Testing a local energy checked on a grid for a well between two plateaus

(a) A particle on the line has H = −d²/dx² + V with V = (1/4) tanh⁴x + 8 tanh²x − 4 tanh x (ħ²/2m = 1). E₀ is its lowest energy. Put t = tanh x ∈ (−1, 1), so that t′ = 1 − t² and V = t⁴/4 + 8t² − 4t, which tends to 49/4 on the left and 17/4 on the right. Let C be the least value of Hξ/ξ at t = −1/2, 0 and 1/2, where ξ > 0 has −ξ′/ξ = 5t/2 − 3/4. Prove or refute the claim E₀ ≥ C.
(b) A particle on the line has H = −d²/dx² + V with V = 2 tanh⁴x + 8 tanh²x − 4 tanh x (ħ²/2m = 1). Put t = tanh x ∈ (−1, 1), so that t′ = 1 − t² and V = 2t⁴ + 8t² − 4t, which tends to 14 on the left and 6 on the right. Let C be the least value of Hξ/ξ at t = −1/2, 0 and 1/2, where ξ > 0 has −ξ′/ξ = 8t/3 − 2/3. The rest is as in (a).
(c) A particle on the line has H = −d²/dx² + V with V = 9 tanh⁴x + 8 tanh²x − 4 tanh x (ħ²/2m = 1). Put t = tanh x ∈ (−1, 1), so that t′ = 1 − t² and V = 9t⁴ + 8t² − 4t, which tends to 21 on the left and 13 on the right. Let C be the least value of Hξ/ξ at t = −1/2, 0 and 1/2, where ξ > 0 has −ξ′/ξ = 8t/3 − 2/3. The rest is as in (a).

Bounds are rounded outwards (lower ones down, upper ones up), and in the proof C is rounded towards E₀. Gaps and percentages come from the rounded numbers as printed.

(a) The local energy is t⁴/4 + 8t² − 4t + (5/2 − 5t²/2) − (25t²/4 − 15t/4 + 9/16) = t⁴/4 − 3t²/4 − t/4 + 31/16, with the values
  t = −1/2: 1/64 − 3/16 + 1/8 + 31/16 = 121/64
  t = 0: 31/16
  t = 1/2: 1/64 − 3/16 − 1/8 + 31/16 = 105/64
so C = 105/64 < 1.64063. But as t → 1 it tends to 1/4 − 3/4 − 1/4 + 31/16 = 19/16, which is lower, so Barta's inequality with ξ does not give C.

For real W(x), integrating ‖ψ′ + Wψ‖² by parts gives H = A†A + U, with A = d/dx + W and U = V + W′ − W². As A†A ≥ 0, E₀ ≥ inf U, and a number lies under U if the difference can be written with no negative term. With W = bt + a, U = t⁴/4 + (−b² − b + 8)t² − (2ab + 4)t + b − a², and inf U is largest near a = −0.835 and b = 2.40. For W = 12t/5 − 5/6,
  W′ = 12/5 − 12t²/5 and W² = 144t²/25 − 4t + 25/36
  U = t⁴/4 − 4t²/25 + 307/180
  U − 151/90 = t⁴/4 − 4t²/25 + 1/36 = (1/4)(t² − 1/3)² + t²/150 ≥ 0
so E₀ ≥ 151/90 > 1.67777. That exceeds C, so the claim is true here.

Upper bound. The mean energy of any trial state is at least E₀. Take ψ = φ = e^(41x/50) (sech x)^(119/50), so that ψ′/φ = 41/50 − 119t/50. Averaging over the normalized φ², (n + 119/25)⟨tⁿ⁺¹⟩ = n⟨tⁿ⁻¹⟩ + (41/25)⟨tⁿ⟩, so ⟨t⟩ = 41/119, ⟨t²⟩ = 97/357 and ⟨t⁴⟩ = 3721/26481. Then
  kinetic = ⟨14161t²/2500 − 4879t/1250 + 1681/2500⟩ = 11543/7500 − 1681/1250 + 1681/2500 = 13/15
  potential = ⟨t⁴/4 + 8t² − 4t⟩ = 3721/105924 + 776/357 − 164/119 = 213679/257244
and E₀ ≤ 13/15 + 213679/257244 < 1.69732.

So 1.67777 ≤ E₀ ≤ 1.69732, a gap of 0.89% of the zero-point energy (2.20). Numerically (uncertified) E₀ ≈ 1.697124. On the same scale the lower bound misses it by 0.88%, and the upper by 0.0089%. C = 1.640625 lies below the numerical E₀ by 2.6% of that scale.

(b) The local energy is 2t⁴ + 8t² − 4t + (8/3 − 8t²/3) − (64t²/9 − 32t/9 + 4/9) = 2t⁴ − 16t²/9 − 4t/9 + 20/9, with the values
  t = −1/2: 1/8 − 4/9 + 2/9 + 20/9 = 17/8
  t = 0: 20/9
  t = 1/2: 1/8 − 4/9 − 2/9 + 20/9 = 121/72
so C = 121/72 < 1.6806. But at t = 2/3 it is 32/81 − 64/81 − 8/27 + 20/9 = 124/81, which is lower, so Barta's inequality with ξ does not give C.

With W = bt + a, U = 2t⁴ + (−b² − b + 8)t² − (2ab + 4)t + b − a², and inf U is largest near a = −0.788 and b = 2.54. For W = 5t/2 − 3/4,
  W′ = 5/2 − 5t²/2 and W² = 25t²/4 − 15t/4 + 9/16
  U = 2t⁴ − 3t²/4 − t/4 + 31/16
  U − 7/4 = 2t⁴ − 3t²/4 − t/4 + 3/16 = (t − 1/2)²[2(t + 1/2)² + 1/4] ≥ 0
so E₀ ≥ 7/4 = 1.75. That exceeds C, so the claim is true here.

Upper bound. Take ψ = φ = e^(3x/4) (sech x)^(21/8), so that ψ′/φ = 3/4 − 21t/8. Averaging over the normalized φ², (n + 21/4)⟨tⁿ⁺¹⟩ = n⟨tⁿ⁻¹⟩ + (3/2)⟨tⁿ⟩, so ⟨t⟩ = 2/7, ⟨t²⟩ = 8/35 and ⟨t⁴⟩ = 1184/11165. Then
  kinetic = ⟨441t²/64 − 63t/16 + 9/16⟩ = 63/40 − 9/8 + 9/16 = 81/80
  potential = ⟨2t⁴ + 8t² − 4t⟩ = 2368/11165 + 64/35 − 8/7 = 1432/1595
and E₀ ≤ 81/80 + 1432/1595 = 48751/25520 < 1.9104.

So 1.7500 ≤ E₀ ≤ 1.9104, a gap of 6.7% of the zero-point energy (2.40). Numerically (uncertified) E₀ ≈ 1.90883. On the same scale the lower bound misses it by 6.6%, and the upper by 0.065%. C ≈ 1.68056 lies below the numerical E₀ by 9.5% of that scale.

(c) The local energy is 9t⁴ + 8t² − 4t + (8/3 − 8t²/3) − (64t²/9 − 32t/9 + 4/9) = 9t⁴ − 16t²/9 − 4t/9 + 20/9, with the values
  t = −1/2: 9/16 − 4/9 + 2/9 + 20/9 = 41/16
  t = 0: 20/9
  t = 1/2: 9/16 − 4/9 − 2/9 + 20/9 = 305/144
so C = 305/144 < 2.119. But at t = 1/3 it is 1/9 − 16/81 − 4/27 + 20/9 = 161/81, which is lower, so Barta's inequality with ξ does not give C.

With W = kt³ + bt + a, U = −k²t⁶ + (−2bk − 3k + 9)t⁴ − 2akt³ + (−b² − b + 3k + 8)t² − (2ab + 4)t + b − a², and inf U is largest near a = −0.652, b = 2.86 and k = 0.802. For W = 2t³/3 + 17t/6 − 2/3,
  W′ = −2t⁴ − 5t²/6 + 17/6 and W² = 4t⁶/9 + 34t⁴/9 − 8t³/9 + 289t²/36 − 34t/9 + 4/9
  U = −4t⁶/9 + 29t⁴/9 + 8t³/9 − 31t²/36 − 2t/9 + 43/18
  U − 9/4 = (t − 1/3)²[(t + 1/2)²[(t + 1)(16/27 − 4t/9) + 7993/3321] + (125/3321)(t − 13/15)²] + (344/6561 − 49t/1458) ≥ 0
so E₀ ≥ 9/4 = 2.25. That exceeds C, so the claim is true here.

Upper bound. Take ψ = φ = e^(3x/5) (sech x)^(16/5), so that ψ′/φ = 3/5 − 16t/5. Averaging over the normalized φ², (n + 32/5)⟨tⁿ⁺¹⟩ = n⟨tⁿ⁻¹⟩ + (6/5)⟨tⁿ⟩, so ⟨t⟩ = 3/16, ⟨t²⟩ = 49/296 and ⟨t⁴⟩ = 81/1316. Then
  kinetic = ⟨256t²/25 − 96t/25 + 9/25⟩ = 1568/925 − 18/25 + 9/25 = 247/185
  potential = ⟨9t⁴ + 8t² − 4t⟩ = 729/1316 + 49/37 − 3/4 = 27469/24346
and E₀ ≤ 247/185 + 27469/24346 < 2.464.

So 2.250 ≤ E₀ ≤ 2.464, a gap of 7.3% of the zero-point energy (2.93). Numerically (uncertified) E₀ ≈ 2.4539. On the same scale the lower bound misses it by 7.0%, and the upper by 0.34%. C ≈ 2.1181 lies below the numerical E₀ by 11% of that scale.